Temple and Schur bounds for V₄ as a butterfly

Sites 1, 2 are V³⁺ (s = 1); sites 3, 4 are V⁴⁺ (s = 1/2). H = Σ J Sᵢ·Sⱼ over 5 bonds (model values, cm⁻¹):
J = 25 on 1–4
J = 20 on 2–3, 2–4
J = 16 on 1–3
J = 10 on 1–2
Bound E(S), the lowest energy of total spin S, and find the ground state's spin.

Bounds are rounded outwards (lower ones down, upper ones up), and the squared elements w and the terms of Schur's sum are rounded up. Errors and differences come from the printed numbers.

With S(…) summing spins, H is H₀ = 10 S₁·S₂ + 20 S(1,2)·S(3,4) plus V = −4 S₁·S₃ + 5 S₁·S₄. If S(1,2) and S(3,4) have spins a and b, H₀ has Kambe's levels ε = −5 a(a+1) − 10 b(b+1) + 10 S(S+1) − 20. Piece by piece,
  −4 S₁·S₃ ≥ −4×1×(1/2) = −2
  5 S₁·S₄ ≥ −5×(1/2)×(1 + 1) = −5
So V ≥ −2 − 5 = −7.

By Weyl, a sector's nth level is at least its nth ε − 7; ρ is this bound for n = 2. Its first Kambe state has ⟨H⟩ = η ≥ E, where each bond of V adds J × projection factors × the dot product of the groups it joins. V's squared elements w to other states follow from 6j symbols, and only nonzero ones are listed. Temple gives E ≥ η − Σw/(ρ − η) if η < ρ. The Schur complement gives E ≥ L if L < ρ and Σ w/(ε − 7 − L) ≤ η − L.

S = 1, 4 multiplets: (a, b) = (2, 1) at ε = −50, (1, 1) at −30, (0, 1) at −20, (1, 0) at −10.
  η = −50 − 4×(1/2)×(1/2)×(−3) + 5×(1/2)×(1/2)×(−3) = −50.75, and ρ = −37.
  To (1, 1) at −30: w = (−4 + 5)²×5/48 < 0.1042
  To (1, 0) at −10: w = (−4 − 5)²×5/24 = 16.875
  Temple: E ≥ −50.75 − 16.9792/13.75 ≥ −51.985.
  Schur: L = −51.251 works, as 0.1042/14.251 + 16.875/34.251 ≤ 0.0074 + 0.4927 = 0.5001 ≤ 0.501.

S = 0, 2 multiplets: (a, b) = (1, 1) at ε = −50, (0, 0) at −20.
  η = −50 − 4×(1/2)×(1/2)×(−2) + 5×(1/2)×(1/2)×(−2) = −50.5, and ρ = −27.
  To (0, 0) at −20: w = (−4 − 5)²×1/2 = 40.5
  Temple: E ≥ −50.5 − 40.5/23.5 ≥ −52.224.
  Schur: L = −52.113 works, as 40.5/25.113 ≤ 1.6128 ≤ 1.613.

Diagonalization certifies −51.1644 ≤ E(1) ≤ −51.1643. Errors from that upper end, relative to η − E ≈ −50.75 + 51.1643 = 0.4143, with Schur and Ritz keeping the lowest Kambe states exactly:
  Weyl: ≥ −57 (1409%)
  Temple: ≥ −51.985 (198%)
  1 state: ≥ −51.251 (21%), ≤ −50.75 (100%)
  2 states: ≥ −51.243 (19%), ≤ −50.755 (98.8%)
  3 states: ≥ −51.250 (21%), ≤ −50.755 (98.8%)
Schur's bound holds at every size, but need not rise with it.
With the true second level, about −30.86, in place of ρ, Temple's formula would give −50.75 − 16.9792/19.89 ≈ −51.604, an error of 106%.

For other spins Weyl gives E(2) ≥ −17 from (2, 1), E(3) ≥ 43 from (2, 1). That leaves S = 0 and 1 open. With every sector diagonalized, E(0) ≤ −51.7746 and any other spin has E ≥ −51.1644, so 0 is lowest, by at least 0.6102 cm⁻¹.